Free energy of the three-species Widom–Rowlinson gas on the square lattice with two types of bond

The infinite square lattice has a site at each integer (x,y). Sites that differ by (1,0) share a bond of type 1, and those that differ by (0,1) share a bond of type 2. Each site is empty (0, with n = 0) or holds a particle a, b or c (n = 1). cᵢⱼ is 1 for two particles of different species and otherwise 0. The Boltzmann weight has a factor (1 − cᵢⱼ) for each bond of type 1, (1/4)^cᵢⱼ for each bond of type 2 and (2/3)^nᵢ for each site. Bound κ = lim Z^(1/N), where Z sums these weights on a rectangle of N sites with free boundaries. The free energy per site is −kT ln κ.

Bounds are rounded outwards (lower ones down, upper ones up). Gaps and percentages come from the printed numbers.

Let λₙ and μₙ be the growth factors of Z per row on an open strip and on a cylinder, with rows of n sites along y. Building Z column by column instead uses a matrix S that is symmetric, because the weights are mirror symmetric. Rayleigh's principle for S, with half of a strip as trial vector, gives κ^(n−m) ≥ λₙ/λₘ for odd m < n, and tr Sⁿ gives κⁿ ≤ μₙ for even n (Calkin–Wilf).

Each growth factor is the top eigenvalue of a transfer matrix T. Rows equivalent under spatial symmetry, exchanging b with c or exchanging a with b form one class. Entry (i, j) sums the weights of all rows of class j that can follow one of class i. Rows that are forbidden, or that nothing can follow, are left out.

Strip of 1, on 0, a: 3T = [3 6; 3 2], so λ₁ = (5 + √73)/6 ≈ 2.2573.
Strip of 2, on 00, 0a, aa, ab: 9T = [9 36 12 6; 9 24 4 2; 9 12 4 0; 9 12 0 1] maps (59, 40, 27, 25) to (2445, 1649, 1119, 1036), so 1649/40 ≤ 9λ₂ ≤ 1119/27. Numerically, λ₂ ≈ 4.5910.
Cylinder of 2, joined both ways round, on 00, 0a, aa, ab: 36T = [36 144 48 6; 36 96 16 2; 36 48 16 0; 36 48 0 1] maps (23, 16, 11, 10) to (3720, 2560, 1772, 1606), so 2560/16 ≤ 36μ₂ ≤ 3720/23. Numerically, μ₂ ≈ 4.4623.
Strip of 3, on 000, 00a, 0a0, 0aa, 0ab, a0a, a0b, aaa, aab, aba, abc: 54T = [54 216 108 144 72 72 144 48 48 6 6; 54 144 108 96 48 24 48 16 16 2 2; 54 216 36 48 24 72 144 16 16 2 2; 54 144 36 48 12 24 48 16 8 0 0; 54 144 36 24 18 24 48 0 4 1 1; 54 72 108 48 24 24 0 16 0 2 0; 54 72 108 48 24 0 24 0 8 0 1; 54 72 36 48 0 24 0 16 0 0 0; 54 72 36 24 6 0 24 0 4 0 0; 54 72 36 0 12 24 0 0 0 1 0; 54 72 36 0 12 0 24 0 0 0 1] maps (49, 33, 35, 24, 22, 22, 22, 16, 15, 14, 14) to (25002, 16674, 18018, 12034, 11302, 11294, 11144, 8218, 7578, 7088, 7088), so 12034/24 ≤ 54λ₃ ≤ 18018/35. Numerically, λ₃ ≈ 9.4162.
Cylinder of 3, on 000, 00a, 0aa, 0ab, aaa, aab, abc: 216T = [216 1296 864 432 192 72 6; 216 1008 480 240 64 24 2; 216 720 288 96 64 8 0; 216 720 192 120 0 8 1; 216 432 288 0 64 0 0; 216 432 96 48 0 4 0; 216 432 0 72 0 0 1] maps (57, 40, 29, 27, 21, 18, 17) to (106302, 74842, 53544, 50081, 39288, 33744, 31553), so 53544/29 ≤ 216μ₃ ≤ 33744/18. Numerically, μ₃ ≈ 8.6303.

Each eigenvalue lies between a Rayleigh quotient and the largest ratio (Tv)ᵢ/vᵢ of a positive vector (Collatz–Wielandt), and what follows uses those enclosures unrounded, or the exact values. The table takes the best m, and gives the least gap so far in ln κ over the estimated entropy, Δ ≈ 0.914 per site. The time at n = 5 includes finding μ₅.
n | m | κ ≥ | κ ≤ | gap/Δ | time
2 | 1 | 2.0338 | 2.1125 | 4.2% | <0.01 s
3 | 1 | 2.0423 | – | 3.7% | <0.01 s
4 | 3 | 2.0496 | 2.0510 | 0.075% | <0.01 s
5 | 3 | 2.0497 | – | 0.069% | 0.02 s
6 | 5 | 2.049783 | 2.049818 | 0.0019% | 0.07 s
7 | 5 | 2.049784 | – | 0.0018% | 0.08 s
8 | 7 | 2.0497846 | 2.0497859 | 6.9×10⁻⁵% | 1 s
9 | 7 | 2.0497846 | – | 6.9×10⁻⁵% | 2 s

Parity matters here: λ₃/λ₂ = 2.0510 exceeds κ. In ln κ, the row n = 4 lies 0.0099% of Δ below the best lower bound and 0.065% above the best upper one, whereas the naive λ₄^(1/4) = 2.096 lies 2.4% above the upper. Strips and cylinders with rows along x give 2.04974 ≤ κ ≤ 2.05004 up to n = 6.

Altogether 2.0497846 ≤ κ ≤ 2.0497859, so 0.71773471 ≤ ln κ ≤ 0.71773535. Averaging each interaction independently, like Pauling, gives κ ≈ 3 × 7/9 × 19/27 = 1.6420, whose logarithm lies 24% of Δ below the lower bound.